One electron in F₄C⁴¹⁺, with neighbouring nuclei 0.8 bohr apart

Nuclei of charges 6, 9, 9, 9 and 9 are fixed at the apex and then round the base of a square pyramid with all edges 0.8 bohr. In atomic units and in the continuum, an electron has h = −∇²/2 − Σ Zₖ/rₖ. Bound its lowest level E.

Final and intermediate bounds are rounded outwards (lower ones down, upper ones up), with their coefficients rounded in the safe direction and distances between nuclei down. Gaps come from the printed bounds.

1. The united atom. With kinetic shares 1/7, 3/14, 3/14, 3/14, 3/14, h is an average of atoms of charge 42, so E ≥ −42²/2 = −882.

2. A ball around each nucleus. For any vector field F, −∇² ≥ div F − F². Take F outward, of size Z(1 − x²) with x = r/a, in disjoint balls of radius a, and zero outside. In a ball that leaves the potential −W, with W ≤ Z²(1 − x²)²/2 + 2Zx/a + Σ Zₖ/(dₖ − ax), summed over the other nuclei at distances dₖ. That sum is convex, so it lies below its chord. The resulting quartic is convex for x ≥ 0.6, and below that x² − x⁴/2 ≥ 0.82x². Outside the balls the attraction is harmonic, so it peaks on a surface, where it's below W. Hence E ≥ −max W.
Nucleus 1, a = 0.4: the chord runs from 36/0.8 = 45 to 36/0.4 = 90, so
W ≤ 63 + 75x − 36x² + 18x⁴ ≤ max(63 + 0.6·75 − 0.36·29.52, 120) = 120.
Nuclei 2, 3, 4 and 5, a = 0.4: the chord runs from 24/0.8 + 9/1.131 ≤ 37.96 to 24/0.4 + 9/0.731 ≤ 72.32, so
W ≤ 78.46 + 79.36x − 81x² + 81x⁴/2 ≤ max(78.46 + 79.36²/(4·66.42), 117.32) = 117.32.
So E ≥ −120.

3. A trial state. Put e^(−s) at nucleus 2, with s = 9r. Its kinetic energy is (1/2)·9², and its potential is 9·v(s), with v = 1/s − (1/s + 1)e^(−2s).
Charge 9 at the centre: v = 1.
Charge 24 at distance 0.8: s = 7.2 and v ≥ 0.13888.
Charge 9 at distance 0.8√2: s ≤ 10.183 and v ≥ 0.098202.
So E ≤ (1/2)·9² − 9·(9 + 24·0.13888 + 9·0.098202) ≤ −78.45.

Result: −120 ≤ E ≤ −78.45. Relative to the trial state's total binding, 78.45, the gaps are 1024% (united atom) and 53.0% (balls). The nuclei repel by 540/0.8 + 162/(0.8√2) ≥ 818.18, so the total is at least 698.18, above the −81/2 of separated nuclei.

Second case. Nuclei of charges 6, 9, 9, 9 and 9 are fixed at the apex and then round the base of a square pyramid with all edges 1.65 bohr.

1. The united atom. As in the last case.

2. A ball around each nucleus.
Nucleus 1, a = 0.825: the chord runs from 36/1.65 ≤ 21.82 to 36/0.825 ≤ 43.64, so
W ≤ 39.82 + 36.37x − 36x² + 18x⁴ ≤ max(39.82 + 0.6·36.37 − 0.36·29.52, 58.19) = 58.19.
Nuclei 2, 3, 4 and 5, a = 0.825: the chord runs from 24/1.65 + 9/2.333 ≤ 18.41 to 24/0.825 + 9/1.508 ≤ 35.06, so
W ≤ 58.91 + 38.47x − 81x² + 81x⁴/2 ≤ max(58.91 + 38.47²/(4·66.42), 56.88) ≤ 64.49.
So E ≥ −64.49.

3. A trial state. Put e^(−s) at nucleus 2, with s = 9r. Its kinetic energy is (1/2)·9², and its potential is 9·v(s), with v = 1/s − (1/s + 1)e^(−2s).
Charge 9 at the centre: v = 1.
Charge 24 at distance 1.65: s = 14.85 and v ≥ 0.067340.
Charge 9 at distance 1.65√2: s ≤ 21.002 and v ≥ 0.047614.
So E ≤ (1/2)·9² − 9·(9 + 24·0.067340 + 9·0.047614) ≤ −58.90.

Result: −64.49 ≤ E ≤ −58.90. Relative to the trial state's total binding, 58.90, the gaps are 1397% (united atom) and 9.5% (balls). The nuclei repel by 540/1.65 + 162/(1.65√2) ≥ 396.69, so the total is at least 332.2, above the −81/2 of separated nuclei.

Third case. Nuclei of charges 6, 9, 9, 9 and 9 are fixed at the apex and then round the base of a square pyramid with all edges 3 bohr.

1. The united atom. As in the last case.

2. A ball around each nucleus.
Nucleus 1, a = 1.5: the chord runs from 36/3 = 12 to 36/1.5 = 24, so
W ≤ 30 + 20x − 36x² + 18x⁴ ≤ max(30 + 20²/(4·29.52), 32) ≤ 33.39.
Nuclei 2, 3, 4 and 5, a = 1.5: the chord runs from 24/3 + 9/4.242 ≤ 10.13 to 24/1.5 + 9/2.742 ≤ 19.29, so
W ≤ 50.63 + 21.16x − 81x² + 81x⁴/2 ≤ max(50.63 + 21.16²/(4·66.42), 31.29) ≤ 52.32.
So E ≥ −52.32.

3. A trial state. Put e^(−s) at nucleus 2, with s = 9r. Its kinetic energy is (1/2)·9², and its potential is 9·v(s), with v = 1/s − (1/s + 1)e^(−2s).
Charge 9 at the centre: v = 1.
Charge 24 at distance 3: s = 27 and v ≥ 0.037037.
Charge 9 at distance 3√2: s ≤ 38.184 and v ≥ 0.026188.
So E ≤ (1/2)·9² − 9·(9 + 24·0.037037 + 9·0.026188) ≤ −50.62.

Result: −52.32 ≤ E ≤ −50.62. Relative to the trial state's total binding, 50.62, the gaps are 1642% (united atom) and 3.4% (balls). The nuclei repel by 540/3 + 162/(3√2) ≥ 218.18, so the total is at least 165.86, above the −81/2 of separated nuclei.